Ground-state phase diagram of the Ising model on the stretched triangular lattice

The infinite stretched triangular lattice consists of the integer points (x, y) with x + y even, with metric R² = x² + 5y². Each site has a spin σ = ±1, and H = Σ J σᵢσⱼ, counting each pair once, with couplings labelled by symmetry class.

class | R² | example | pairs per site
1 | 4 | (0,0) to (2,0) | 1
2 | 6 | (0,0) to (1,1) | 2
5 | 20 | (0,0) to (0,2) | 1
7 | 30 | (0,0) to (5,1) | 2

Bound the ground-state energy per site, E₀, for all real J₁, J₂, J₅ and J₇.

With spatial averages C = ⟨σᵢσⱼ⟩, the energy per site is E = J₁C₁ + 2J₂C₂ + J₅C₅ + 2J₇C₇. An inequality that holds in every state of a small cluster can be averaged over all the cluster's symmetry images. That makes it a linear constraint on these moments in any configuration, periodic or not. Below, a, b, c, … are the values on a cluster's sites, in order, and brackets give the classes of their pairs.

On the triangle a (0,0), b (1,1), c (0,2) [ab, bc in class 2; ac in 5], ⟨(a−b+c)²⟩ = 3 − 4C₂ + 2C₅ ≥ 1, as the sum is odd, so L₁ = 1 − 2C₂ + C₅ ≥ 0.
On the triangle a (0,0), b (5,1), c (0,2) [ac in 5; ab, bc in 7], (a−b+c)² ≥ 1 gives L₂ = 1 + C₅ − 2C₇ ≥ 0.
On the sites of L₂, (a+b+c)² ≥ 1 gives L₃ = 1 + C₅ + 2C₇ ≥ 0.
On the sites of L₁, (a+b+c)² ≥ 1 gives L₄ = 1 + 2C₂ + C₅ ≥ 0.
On (0,0), (2,0), (1,1) [ab in 1; ac, bc in 2], (a+b−c)² ≥ 1 gives L₅ = 1 + C₁ − 2C₂ ≥ 0.
On the sites of L₅, (a+b+c)² ≥ 1 gives L₆ = 1 + C₁ + 2C₂ ≥ 0.
On the parallelogram a (3,1), b (1,1), c (0,0), d (−2,0) [ab, cd in 1; bc in 2; da in 7], one of a = b, b = c, c = d, d ≠ a must fail. Their failure rates obey 2(1 − C₁)/2 + (1 − C₂)/2 + (1 + C₇)/2 ≥ 1, or L₇ = 2 − 2C₁ − C₂ + C₇ ≥ 0.
On the parallelogram a (0,0), b (−2,0), c (3,1), d (1,1) [ab, cd in 1; da in 2; bc in 7], one of a = b, b = c, c = d, d ≠ a must fail. Their failure rates obey 2(1 − C₁)/2 + (1 − C₇)/2 + (1 + C₂)/2 ≥ 1, or L₈ = 2 − 2C₁ + C₂ − C₇ ≥ 0.
On a (−2,0), b (0,0), c (2,0), d (−1,1), e (1,1), f (3,1), add these lines, whose means follow the arrows:
  3(ab + ef) + 2(bc + de) → 10C₁
  −2(ad + bd + be + ce + cf) → −10C₂
  6af → 6C₇
  ae + bf − 2cd → 0, in a further class 3, with R² = 14
Over 2⁶ states the least sum is −10, so L₉ = 5 + 5C₁ − 5C₂ + 3C₇ ≥ 0.
On the sites of L₉, add:
  3(ab + ef) + 2(bc + de) → 10C₁
  2(ad + bd + be + ce + cf) → 10C₂
  −6af → −6C₇
  2cd − (ae + bf) → 0, in class 3
Over 2⁶ states the least sum is −10, so L₁₀ = 5 + 5C₁ + 5C₂ − 3C₇ ≥ 0.

These, with the obvious 1 − C₅ ≥ 0, enclose a polytope with 11 vertices. As E is linear, its least value at a vertex bounds E₀ from below.

vertex | k with Lₖ = 0 | C₁ | C₂ | C₅ | C₇ | E
I | 1, 2, 5, 7, 8 | 1 | 1 | 1 | 1 | J₁ + 2J₂ + J₅ + 2J₇
II | 3, 4, 6, 7, 8 | 1 | −1 | 1 | −1 | J₁ − 2J₂ + J₅ − 2J₇
III | 1, 2, 3, 4, 5, 6, 9, 10 | −1 | 0 | −1 | 0 | −J₁ − J₅
IV | 1, 2, 3, 4, 7, 8 | 1 | 0 | −1 | 0 | J₁ − J₅
V | 5, 6, 9, 10 | −1 | 0 | 1 | 0 | J₅ − J₁
VI | 2, 6, 8, 10 | 1/5 | −3/5 | 1 | 1 | (J₁ − 6J₂ + 5J₅ + 10J₇)/5
VII | 2, 5, 10 | −3/5 | 1/5 | 1 | 1 | (2J₂ + 5J₅ + 10J₇ − 3J₁)/5
VIII | 1, 3, 5, 7 | 1/3 | 2/3 | 1/3 | −2/3 | (J₁ + 4J₂ + J₅ − 4J₇)/3
IX | 2, 4, 6, 8 | 1/3 | −2/3 | 1/3 | 2/3 | (J₁ − 4J₂ + J₅ + 4J₇)/3
X | 3, 5, 7, 9 | 1/5 | 3/5 | 1 | −1 | (J₁ + 6J₂ + 5J₅ − 10J₇)/5
XI | 3, 6, 9 | −3/5 | −1/5 | 1 | −1 | (5J₅ − 3J₁ − 2J₂ − 10J₇)/5

Periodic structures realize these:
I: σ = +1 everywhere.
II: σ = −1 only where x ≡ 0 mod 2 (2-site cell).
III: σ = −1 only where x − y ≡ 0 mod 4 (2-site cell).
IV: σ = −1 only where y ≡ 0, 1 mod 4 (4-site cell).
V: σ = −1 only where x ≡ 0, 1 mod 4 (4-site cell).
VI: σ = −1 only where x ≡ 0, 2 mod 5 (5-site cell).
VII: σ = −1 only where x ≡ 0, 1 mod 5 (5-site cell).
VIII: σ = −1 only where x − y ≡ 0, 2, 4 mod 12 (6-site cell).
IX: σ = −1 only where 5x − y ≡ 0, 2, 4 mod 12 (6-site cell).
X: σ = −1 only where x ≡ 0, 1, 2, 3, 4 mod 10 (10-site cell).
XI: σ = −1 only where x ≡ 0, 1, 3, 4, 7 mod 10 (10-site cell).

As all 11 are realized, the bound is always exact. A realized vertex is a ground state wherever no adjacent vertex (in brackets) is lower, for example:
IX: J₁ + J₅ ≥ J₂ + 5J₇ (II), J₂ ≥ J₁ + J₅ + J₇ (III), J₁ + 2J₂ ≥ 2J₅ + 2J₇ (IV), J₂ + 5J₅ + 5J₇ ≥ J₁ (VI).
X: J₁ + J₂ + 5J₇ ≥ 0 (I), J₁ ≥ 4J₂ (II), 5J₇ ≥ 3J₁ + 3J₂ + 5J₅ (III), 5J₇ ≥ 3J₁ + 3J₂ (V), J₁ + J₂ + 5J₇ ≥ 5J₅ (VIII), J₁ + 2J₂ ≤ 0 (XI).
XI: J₁ ≥ J₂ (II), J₂ + 5J₇ ≥ J₁ + 5J₅ (III), J₂ + 5J₇ ≥ J₁ (V), J₁ + 2J₂ ≥ 0 (X).

The last table starts from the box in which each moment has its own range, and admits the Lₖ by cluster size. It counts the region's vertices and those that a structure realizes. The searches whose results were kept took 0.5 s.

inequalities | vertices | realized | relative volume
none | 16 | 2 | 6.08
up to 3 sites | 8 | 4 | 1.27
up to 4 sites | 10 | 8 | 1.03
up to 6 sites | 11 | 11 | 1.00